Stretching zero-point energy of 2-methylthiazole

Consider the 5 bonds to hydrogen of 2-methylthiazole (SMILES Cc1nccs1), leaving out all other motion: 1 and 2 are C–H (1.102 Å, a = 1.94 Å⁻¹); 3 is C–H (1.098 Å, a = 1.92 Å⁻¹); 4 is C–H (1.089 Å, a = 1.9 Å⁻¹); 5 is C–H (1.092 Å, a = 1.91 Å⁻¹). With Δrᵢ a bond's extension and aᵢ its Morse parameter, let xᵢ = aᵢΔrᵢ ∈ ℝ, pᵢ = −i∂/∂xᵢ and yᵢ = 1 − exp(−xᵢ). Wilson's kinetic matrix and B3LYP/def2-SVP force constants, rounded and without couplings under 0.4%, give symmetric matrices g and f. In cm⁻¹, H = p·gp + y·fy, with

p·gp = 68.2(p₁² + p₂²) + 66.8p₃² + 65.5p₄² + 66.1p₅² − 3.2p₁p₂ − 3.4(p₁p₃ + p₂p₃),
y·fy = 35100(y₁² + y₂²) + 37000y₃² + 40600y₄² + 39100y₅² + 470y₁y₂.

Bound its lowest eigenvalue E. All claims are about this model, not about experiment.

Bounds, including any figure marked "at least", are rounded outwards (lower ones down, upper ones up); within lower bounds, ε and d·η/2 are rounded up, and the bonds' energies down, while the full N is shrunk slightly. The percentages below come from the printed numbers.

Uncoupled, each bond would be a Morse oscillator with energy √(gᵢᵢfᵢᵢ) − gᵢᵢ/4, in all 2·1530.1475 + 1555.4323 + 1614.3610 + 1591.1161 = 7821.2044. Since |2gᵢⱼpᵢpⱼ| ≤ ε(gᵢᵢpᵢ² + gⱼⱼpⱼ²) for ε = |gᵢⱼ|/√(gᵢᵢgⱼⱼ), and likewise for f, paying for the cross terms leaves the shares (0.95, 0.95, 0.948, 1, 1) of the gᵢᵢ and (0.993, 0.993, 1, 1, 1) of the fᵢᵢ. So E ≥ 2·1486.53 + 1514.87 + 1614.36 + 1591.11 = 7693.4, and with one quantum in bond 1 the next level is at least 10569.29.

Completing a square with any vector field F(x) gives p·gp ≥ div F − F·g⁻¹F. Take F = N(y − η) for a matrix N with diagonal d, so that div F = Σdᵢ(1 − yᵢ), and put η = f⁻¹d/2. What remains is a quadratic form, and

E ≥ tr N − d·η/2 whenever f − Nᵀg⁻¹N ⪰ 0.

For N = diag(1514, 1514, 1532.3, 1630.7, 1607.6) that matrix has the pivots 1450, 1220, 0.138, 1.79, 2.00, and E ≥ 7798.6 − 81.20. The choice N = √(gf) makes the matrix vanish. Its trace is half the sum of the harmonic frequencies 3038.0, 3120.0, 3173.4, 3215.3, 3261.5, which before their rounding is at least 7904.0480. It has d = (1546.89, 1546.89, 1571.88, 1630.74, 1607.64) and η = (0.0219, 0.0219, 0.0212, 0.0201, 0.0206), whose unrounded values give d·η/2 ≤ 83.4547. A rounded version that passes the test exactly is N = [1546.89, −13.1, −20.25, 0, 0; −13.1, 1546.89, −20.25, 0, 0; −19.34, −19.34, 1571.88, 0, 0; 0, 0, 0, 1630.73, 0; 0, 0, 0, 0, 1607.64], which gives 7820.575.

From above, take the product of exp(−bᵢ(1 − mᵢ)xᵢ + bᵢyᵢ), with b = (22.69, 22.69, 23.53, 24.9, 24.32) and means ⟨y⟩ = m = (0.0219, 0.0219, 0.0212, 0.0201, 0.0206). Its energy is 3869.112 (kinetic) + 3868.801 (variances) + 83.519 (m·fm). Ritz's method multiplies it by polynomials in y. Each distance below is to the best opposite bound, 7820.599678 or 7820.599680, relative to the anharmonic correction 83.4547.

method | bound | distance | time
N diagonal | ≥ 7717.40 | 124% | 20 ms
N on bonds that meet (11 entries) | ≥ 7820.5933 | 0.0076% | 20 ms
N full (25 entries) | ≥ 7820.5933 | 0.0076% | 6 ms
degree 0 (1 function) | ≤ 7821.44 | 1.0% | 30 ms
degree 2 (21 functions) | ≤ 7820.613 | 0.016% | 40 ms
degree 4 (126 functions) | ≤ 7820.599699 | 2.5×10⁻⁵% | 40 ms
degree 6 (462 functions) | ≤ 7820.599680 | 2.4×10⁻⁶% | 50 ms

Temple's inequality, with the variance 0.001243 at degree 6 and the next level's bound 10569.29, gives E ≥ 7820.599678. That beats the full N. So 7820.599678 ≤ E ≤ 7820.599680 for 2-methylthiazole, and the uncoupled value is too high by at least 0.60.

Forcing some entries of N to zero, and maximizing its trace again, shows what the 5 kinds of pair with the largest |NᵢⱼNⱼᵢ| are worth; the loss is the fall in the lower bound. Couplings are relative to the geometric mean of the diagonal, and the correlation of the y's is the Ritz state's.

pairs | bonds | in g | in f | correlation | loss
(1,3) (2,3) | C–H, C–H | −0.025 | 0 | −0.013 | 55
(1,2) | C–H, C–H | −0.023 | 0.007 | −0.015 | 26
(1,4) (2,4) | C–H, C–H | 0 | 0 | 0.000 | <0.3
(1,5) (2,5) | C–H, C–H | 0 | 0 | 0.000 | <0.3
(3,4) | C–H, C–H | 0 | 0 | 0.000 | <0.3

For other masses, recalculate the full N, and the Ritz value at degree 6 with b and m adapted to the new g. A deuteron on bond 1 makes g₁₁ = 36.75 and 7416.6651 ≤ E ≤ 7416.6726. A deuteron on bond 3 makes g₃₃ = 35.99 and 7409.8399 ≤ E ≤ 7409.8475. A deuteron on bond 4 makes g₄₄ = 35.33 and 7395.0634 ≤ E ≤ 7395.0698. A deuteron on bond 5 makes g₅₅ = 35.61 and 7400.5540 ≤ E ≤ 7400.5603. In this model deuterium therefore prefers bond 4 (C–H), by at least 5.4 cm⁻¹.

Gaps and ratios use the printed bounds unless stated. Intermediate decimals and uncertified values are each rounded from full precision. The final lower bound is from Temple's inequality. The rounded N that is printed proves less.